The spinless Salpeter equation for a particle of mass 1 in the Hulthén potential

In the continuum in three dimensions (ħ = c = 1), H = √(p² + 1) + V(r), with V = −0.002/(e^(0.01r) − 1). Bound the lowest level E for ℓ = 0, 1 and 2. Gaps are relative to the binding energy below 1.

Bounds are rounded outwards (lower ones down, upper ones up); those from the best φ have an extra margin of 10⁻⁸. Gaps and other percentages come from the printed numbers.

Two local substitutes for the root give lower bounds. One is Herbst's inequality, which in the sector ℓ is |p| ≥ C/r with C = 2Γ(ℓ/2 + 1)²/Γ(ℓ/2 + ½)². It's applied after √(p² + 1) ≥ s|p| + √(1 − s²) for any s in [0, 1]. The other uses that the square root is operator monotone: for any φ(r), 1 + p² ≥ M = 1 + φ′ + (2ℓ + 2)φ/r − φ², so H ≥ V + √M if M ≥ 0. From above, the root lies below each tangent (1 + p² + μ²)/(2μ), which gives a Schrödinger operator, and Ritz's method can take it exactly in momentum space. All bounds are proved in interval arithmetic. Brackets show the gap to the best bound on the other side.

For ℓ = 0, where the binding energy is about 0.0199 (uncertified):
- With C = 2/π and s = 0.32, V + 0.32C/r ≥ 0, with its minimum at r → ∞, and the mass adds about 0.94742, so E ≥ 0.9474 (164%).
- φ = 0.059/r + 0.2018r/√(0.04 + r²) gives M = 0.055519/r² + 1 + 0.5815876/√(0.04 + r²) − 0.04072324r²/(0.04 + r²) − 0.2018r²/(0.04 + r²)^(3/2) and E ≥ 0.97942 (3.5%), tightest at r ≈ 3.0 and ∞.
- φ = 0.0584/r + 0.199r/√(0.04 + r²) + 0.0012r e^(−0.1r) gives M = 0.05498944/r² + 1 + 0.00345984e^(−0.1r) − 0.00012r e^(−0.1r) − 0.00000144r²e^(−0.2r) + 0.5737568/√(0.04 + r²) − 0.0004776r²e^(−0.1r)/√(0.04 + r²) − 0.039601r²/(0.04 + r²) − 0.199r²/(0.04 + r²)^(3/2) and E ≥ 0.97971 (2.0%), tightest at r ≈ 2.7 and 9.7.
- φ = 0.0628/r + 0.164r/√(0.04 + r²) + 0.0016r e^(−0.1r) + 0.03223r/√(1 + r²) gives E ≥ 0.97983 (1.4%), tightest at r ≈ 2.7 and 9.3.
- The best φ solves a Klein–Gordon problem: a validated node count shows 1 + p² ≥ max(0.97989 − V, 0)², so E ≥ 0.97989 (1.1%).
- The nonrelativistic tangent μ = 1 adds 1 to the level of p²/2 + V, at most −0.019012, so E ≤ 0.98099 (5.5%).
- The tangent μ = 1.021 adds about 1.000216 to the level of p²/2.042 + V, at most −0.019432, so E ≤ 0.98079 (4.5%).
- The radial function e^(−0.21r) has ⟨V⟩ ≈ −0.041012 and ⟨p²⟩ = 0.0441, so Jensen's inequality would put its kinetic term below 1.021813. Its momentum density, ∝ p²/(p² + 0.0441)⁴, gives about 1.021245, so E ≤ 0.98024 (1.8%).
- Polynomials of 4, 6 and 8 terms times e^(−0.4r) give E ≤ 0.980221, 0.980119 and 0.980107 (1.2 s).
So 0.97989 ≤ E ≤ 0.980107, a gap of 1.1%. The last Ritz step gained 5.5% of that.

For ℓ = 1, where the binding energy is about 0.00407 (uncertified):
- With C = π/2 and s = 0.13, V + 0.13C/r ≥ 0, with its minimum at r → ∞, and the mass adds about 0.991514, so E ≥ 0.99151 (109%).
- φ = 1.5/r gives M = 2.25/r² + 1 and E ≥ 0.99205 (95%), tightest at r ≈ 11.
- φ = 0.2/r + 0.0916r/√(25 + r²) gives M = 0.56/r² + 1 + 0.42136/√(25 + r²) − 0.00839056r²/(25 + r²) − 0.0916r²/(25 + r²)^(3/2) and E ≥ 0.99579 (3.4%), tightest at r ≈ 15 and ∞.
- φ = 0.213/r + 0.0851r/√(25 + r²) + 0.000558r e^(−0.02r) gives M = 0.593631/r² + 1 + 0.002552292e^(−0.02r) − 0.00001116r e^(−0.02r) − 0.000000311364r²e^(−0.04r) + 0.3892474/√(25 + r²) − 0.0000949716r²e^(−0.02r)/√(25 + r²) − 0.00724201r²/(25 + r²) − 0.0851r²/(25 + r²)^(3/2) and E ≥ 0.995918 (0.28%), tightest at r ≈ 16 and 38.
- The best φ gives E ≥ 0.99592922 (0.0061%).
- The nonrelativistic tangent μ = 1 adds 1 to the level of p²/2 + V, at most −0.004041697, so E ≤ 0.99595831 (0.71%).
- The tangent μ = 1.005 adds about 1.000012438 to the level of p²/2.01 + V, at most −0.004066490, so E ≤ 0.99594595 (0.41%).
- The radial function r e^(−0.1r) has ⟨V⟩ ≈ −0.009041594 and ⟨p²⟩ = 0.01, so Jensen's inequality would put its kinetic term below 1.004987563. Its momentum density, ∝ p⁴/(p² + 0.01)⁶, gives about 1.004971808, so E ≤ 0.99593022 (0.025%).
- Polynomials of 4, 6 and 8 terms times r e^(−0.15r) give E ≤ 0.995931294, 0.995929507 and 0.995929470 (1.5 s).
So 0.99592922 ≤ E ≤ 0.995929470, a gap of 0.0061%. The last Ritz step gained 15% of that.

For ℓ = 2, where the binding energy is about 0.00131 (uncertified):
- With C = 8/π and s = 0.079, V + 0.079C/r ≥ 0, with its minimum at r → ∞, and the mass adds about 0.996875, so E ≥ 0.99687 (139%).
- φ = 2.5/r gives M = 6.25/r² + 1 and E ≥ 0.99774 (72%), tightest at r ≈ 31.
- φ = 1.2/r + 0.00145r e^(−0.01r) gives M = 4.56/r² + 1 + 0.00667e^(−0.01r) − 0.0000145r e^(−0.01r) − 0.0000021025r²e^(−0.02r) and E ≥ 0.998594 (7.0%), tightest at r ≈ 30 and 91.
- φ = 0.584/r + 0.000214r e^(−0.01r) + 0.05139r/√(400 + r²) gives M = 2.578944/r² + 1 + 0.001248048e^(−0.01r) − 0.00000214r e^(−0.01r) − 0.000000045796r²e^(−0.02r) + 0.29970648/√(400 + r²) − 0.00002199492r²e^(−0.01r)/√(400 + r²) − 0.0026409321r²/(400 + r²) − 0.05139r²/(400 + r²)^(3/2) and E ≥ 0.9986786 (0.54%), tightest at r ≈ 29, 68 and ∞.
- The best φ gives E ≥ 0.998685697 (0.0011%).
- The nonrelativistic tangent μ = 1 adds 1 to the level of p²/2 + V, at most −0.0013101270, so E ≤ 0.998689873 (0.32%).
- The tangent μ = 1.0021 adds about 1.0000022004 to the level of p²/2.0042 + V, at most −0.0013146070, so E ≤ 0.998687594 (0.14%).
- The radial function r² e^(−0.066r) has ⟨V⟩ ≈ −0.0034877841 and ⟨p²⟩ = 0.004356, so Jensen's inequality would put its kinetic term below 1.0021756334. Its momentum density, ∝ p⁶/(p² + 0.004356)⁸, gives about 1.0021737638, so E ≤ 0.998685980 (0.022%).
- Polynomials of 4, 6 and 8 terms times r² e^(−0.06r) give E ≤ 0.99868571671, 0.99868571240 and 0.99868571173 (2.1 s).
So 0.998685697 ≤ E ≤ 0.99868571173, a gap of 0.0011%. The last Ritz step gained 4.5% of that.

The step from ℓ = 0 to ℓ = 1 is therefore between 0.01582 and 0.01604.